Young-diagram inequalities for an SU(3) branched chain with five sites and one pendant site per cell

For each n ∈ ℤ, the sites aₙ, bₙ, cₙ, dₙ and fₙ have three states (colours), P swaps two sites, and

H = Σₙ [2 [P(aₙ, bₙ) + P(bₙ, dₙ) + P(dₙ, fₙ)] + 3 [P(aₙ, cₙ) + P(cₙ, aₙ₊₁)]].

Bound the ground-state energy per cell, e, in exact rationals.

Bounds and percentage ranges are rounded outwards (lower ends down, upper ends up), but values after ≈ are rounded to the nearest. The gap and percentages come from the printed bounds.

Averaged over n, let x = ⟨P(aₙ, bₙ)⟩, y = ⟨P(aₙ, cₙ) + P(cₙ, aₙ₊₁)⟩/2, z = ⟨P(bₙ, dₙ)⟩ and u = ⟨P(dₙ, fₙ)⟩, so that e = 2x + 6y + 2z + 2u. A block here is two groups of sites, with one coupling inside each and one between them. The sum P(A) of all swaps in a group equals Σ(column − row) over the boxes of its Young diagram, which has at most three rows and is written by row lengths. The swaps across are P(A; B) = P(A ∪ B) − P(A) − P(B), and α⊗β → γ gives the diagrams of A, B and A ∪ B. A block's lowest level, averaged over its images under the lattice's symmetries, is a linear inequality on the means, and a linear program combines these.

Single bonds give x ≥ −1, y ≥ −1, z ≥ −1 and u ≥ −1, so e ≥ −2 − 6 − 2 − 2 = −12. Such blocks of three gain nothing in x, y, z and u alone.

Blocks of four sites:
- P(c₁, b₂, c₂; a₂) is least for [21]⊗[1] → [211], at −2 − 0 = −2, so x + 2y ≥ −2 (the last optimum had −3).
Then e = 2(x + 2y) + 2y + 2z + 2u ≥ −4 − 2 − 2 − 2 = −10. An optimal point is x = 0, y = −1, z = −1, u = −1. Such blocks of five or six gain nothing in x, y, z and u alone.

All two-group blocks of up to six among seven consecutive sites (ordered a₁, b₁, c₁, d₁, f₁, a₂, …), with 25 unknowns, stay at −10.

From above, take products of antisymmetrized blocks. A swap is −1 inside one, and between blocks its mean is the chance of equal colours. Periods of 1 and 2 cells were searched.
- Single sites, repeated every cell: give colour 1 to a₁, d₁ and colour 2 to b₁, c₁, f₁. Then x = 0, y = 0, z = 0 and u = 0, so e ≤ 0.
- Pairs, repeated every two cells: antisymmetrize a₁c₁ in colours {1, 2}, d₁f₁ in colours {1, 2}, a₂c₂ in colours {1, 3} and d₂f₂ in colours {1, 3}; give colour 2 to b₂ and colour 3 to b₁. Then x = 0, y = (−2×1 + 2×1/4)/4 = −3/8, z = 0 and u = −1, so e ≤ −17/4 = −4.25.
- Up to three sites, repeated every two cells: antisymmetrize a₁c₁ in colours {1, 2}, b₁d₁f₁ in a singlet, a₂c₂ in colours {1, 3} and b₂d₂f₂ in a singlet. Then x = 1/3, y = (−2×1 + 2×1/4)/4 = −3/8, z = −1 and u = −1, so e ≤ −67/12 ≈ −5.5833.

Numerically, weighted clusters of 9 sites certify e ≥ −8.697 (0.3 s for the best cluster tried), and a matrix-product state of bond dimension 32 certifies e ≤ −7.949 (3 s). The gap between the rational bounds −10 and −67/12 is 4.42, about 37% of the best upper bound's depth below the infinite-temperature energy of 4. By the numerical bounds, the rational lower bound's own error is 29 to 47% of that gap.

The matrix-product state has x = −0.188, y = −0.633, z = −0.898 and u = −0.990 (uncertified). Its excess over −10, which includes its own error, is the sum of each inequality's slack times its multiplier:

inequality | slack | multiplier | product
x + 2y ≥ −2 | 0.546 | 2 | 1.092
y ≥ −1 | 0.367 | 2 | 0.734
z ≥ −1 | 0.102 | 2 | 0.204
u ≥ −1 | 0.010 | 2 | 0.020

These products, from the rounded means, add up to 2.050.

With coupling J on the x, z and u bonds, e = Jx + 6y + Jz + Ju. The inequalities above give:

J | optimal x, y, z, u | e ≥
0 to 3 | 0, −1, −1, −1 | −6 − 2J
3 to 12 | −1, −1/2, −1, −1 | −3 − 3J